Free energy of the Ising antiferromagnet on the diamond lattice

The infinite diamond lattice has sites A and B in each cell (x,y,z). The bonds are A–B, A–B(−1,0,0), A–B(0,−1,0), A–B(0,0,−1) and their translates, where a bare letter means cell 0. Each site has a spin + or −, and δᵢⱼ is 1 for equal spins and 0 otherwise. The Boltzmann weight has a factor (2/3)^δᵢⱼ for each bond. Up to a shift of the energy's zero, that is H = −ΣJσᵢσⱼ with βJ = −0.203. Z sums these weights on a box of N sites with free boundaries. Bound p = lim (ln Z)/N, which is −βf per site.

Bounds are rounded outwards (lower ones down, upper ones up), and the gaps between them come from the printed numbers.

The best product state found is uniform. By Gibbs–Bogoliubov, p is at least any state's entropy plus its mean log weight, here ln 2 + ln(2/3), so p ≥ 0.2876.

Order the sites by z, then y, then x, then letter, and write the weight as a product of one factor W per site, which depends on that site and on a few earlier ones, its shield. Summing over the last site turns its W into a number R(shield), and so on backwards, so each site multiplies Z by between min R and max R. Moving a positive factor from some sites in one W to their translates in another leaves p unchanged, and can make R more even. Each site is numbered 0, and its shield 1, 2, … is the first k of its list, but always includes those before the semicolon, with which it interacts.
A: B(−1,0,0), B(0,−1,0), B(0,0,−1); B(1,−1,0), B(0,1,−1), B(1,0,−1), B(1,1,−1), B(2,−1,0), B(0,2,−1), B(−1,2,−1), B(−1,1,−1), B(2,0,−1)
B: A; B(1,−1,0), B(0,1,−1), B(1,0,−1), B(−1,0,0), B(1,1,−1), B(2,−1,0), B(0,2,−1), B(0,−1,0), B(−1,2,−1), B(−1,1,−1), B(2,0,−1)
Shield states are listed up to reversing all spins.

With nothing moved, only the sites that interact with site 0 matter.
A: W = (2/3)^(δ₀₁ + δ₀₂ + δ₀₃), so R(+++) = 8/27 + 1 = 35/27, R(++−) = R(+−+) = R(+−−) = 4/9 + 2/3 = 10/9.
B: W = (2/3)^δ₀₁, and R = 2/3 + 1 = 5/3 always.
Hence 10/9 × 5/3 ≤ e^(2p) ≤ 35/27 × 5/3, and 0.308 ≤ p ≤ 0.386.

At k = 3, move factors from 1,2 of A to 0,2 of B and 2,3 of A to 0,3 of B.
A: W = (2/3)^(δ₀₁ + δ₀₂ + δ₀₃) · (12/13)^(δ₁₂ + δ₂₃), so R(+++) = 128/507 + 144/169 = 560/507, R(++−) = R(+−−) = 16/39 + 8/13 = 40/39, R(+−+) = 4/9 + 2/3 = 10/9.
B: W = (2/3)^δ₀₁ · (13/12)^(δ₀₂ + δ₀₃), so R(+++) = 169/216 + 1 = 385/216, R(++−) = R(+−+) = 13/18 + 13/12 = 65/36, R(+−−) = 2/3 + 169/144 = 265/144.
Hence 40/39 × 385/216 ≤ e^(2p) ≤ 10/9 × 265/144, and 0.301 ≤ p ≤ 0.358.

At k = 4, move factors from 1,2 of A to 0,2 of B; 1,3 of A to 0,4 of B; 2,3 of A to 0,3 of B and 1,2 of B to 0,4 of A.
A: W = (2/3)^(δ₀₁ + δ₀₂ + δ₀₃) · (25/27)^(δ₁₂ + δ₁₃ + δ₂₃) · (97/98)^δ₀₄, so R(++++) = 0.233 + 0.794 = 1.027, R(+++−) = 0.235 + 0.786 = 1.021, R(++−+) = R(+−++) = R(+−−−) = 0.4073 + 0.6173 ≈ 1.025, R(++−−) = R(+−+−) = R(+−−+) = 0.412 + 0.611 = 1.023.
B: W = (2/3)^δ₀₁ · (27/25)^(δ₀₂ + δ₀₃ + δ₀₄) · (98/97)^δ₁₂, so R(++++) = 0.8485 + 1.0103 ≈ 1.859, R(+++−) = R(++−+) = 0.786 + 1.091 = 1.877, R(++−−) = 0.7274 + 1.1784 ≈ 1.906, R(+−++) = 0.778 + 1.080 = 1.858, R(+−+−) = R(+−−+) = 0.720 + 1.166 = 1.886, R(+−−−) = 0.6667 + 1.2597 ≈ 1.926.
Hence, rounding outwards, 1.020 × 1.857 ≤ e^(2p) ≤ 1.027 × 1.927, and 0.319 ≤ p ≤ 0.342.

Next, arbitrary moved factors are optimized for each side separately, the lower one by a local search. The upper bound is then the Markov entropy decomposition, which replaces the entropy per site by that of a site given its shield. Gaps are relative to Δ = p − 0.2877, the gain over uniformly random states, which is 0.0410 at the midpoint of the best bounds.
k | shield states | p ≥ | p ≤ | gap/Δ | time
1 | 5 | 0.308 | 0.386 | 190% | 0.07 s
2 | 6 | 0.308 | 0.356 | 117% | 0.07 s
3 | 8 | 0.308 | 0.356 | 117% | 0.07 s
4 | 16 | 0.323 | 0.336 | 32% | 0.09 s
6 | 64 | 0.3263 | 0.3319 | 14% | 0.1 s
8 | 256 | 0.3268 | 0.3319 | 12% | 0.2 s
10 | 1,024 | 0.3271 | 0.3304 | 8.0% | 1 s
12 | 4,096 | 0.32841 | 0.32891 | 1.2% | 21 s

Adding B(1,−1,0) for A and B(1,0,−1) for B at k = 4 divides the gap by 3.7, while adding B(0,1,−1) for B at k = 3 doesn't change it to the digits shown. The Bethe approximation, 0.32850, is not excluded by the bounds. At k = 8, the upper bound is 0.386 with nothing moved, no better with one-site factors and 0.3319 with pairs, as with all factors.

The local distribution that attains the k = 12 upper bound has, uncertified, ⟨δᵢⱼ⟩ = 0.397, against 0.500 in the product state. With the weight (2/3)^(δᵢⱼ) changed to w^(δᵢⱼ), the bounds on p are these.
w | product state ≥ | k = 8 ≥ | k = 8 ≤
1/3 | 0.012 | 0.015 | 0.028
1/2 | 0.075 | 0.111 | 0.147
3/5 | 0.182 | 0.242 | 0.256
2/3 | 0.287 | 0.3268 | 0.3319
3/4 | 0.405 | 0.4256 | 0.4270
4/5 | 0.470 | 0.48226 | 0.48274
7/8 | 0.559 | 0.564049 | 0.564110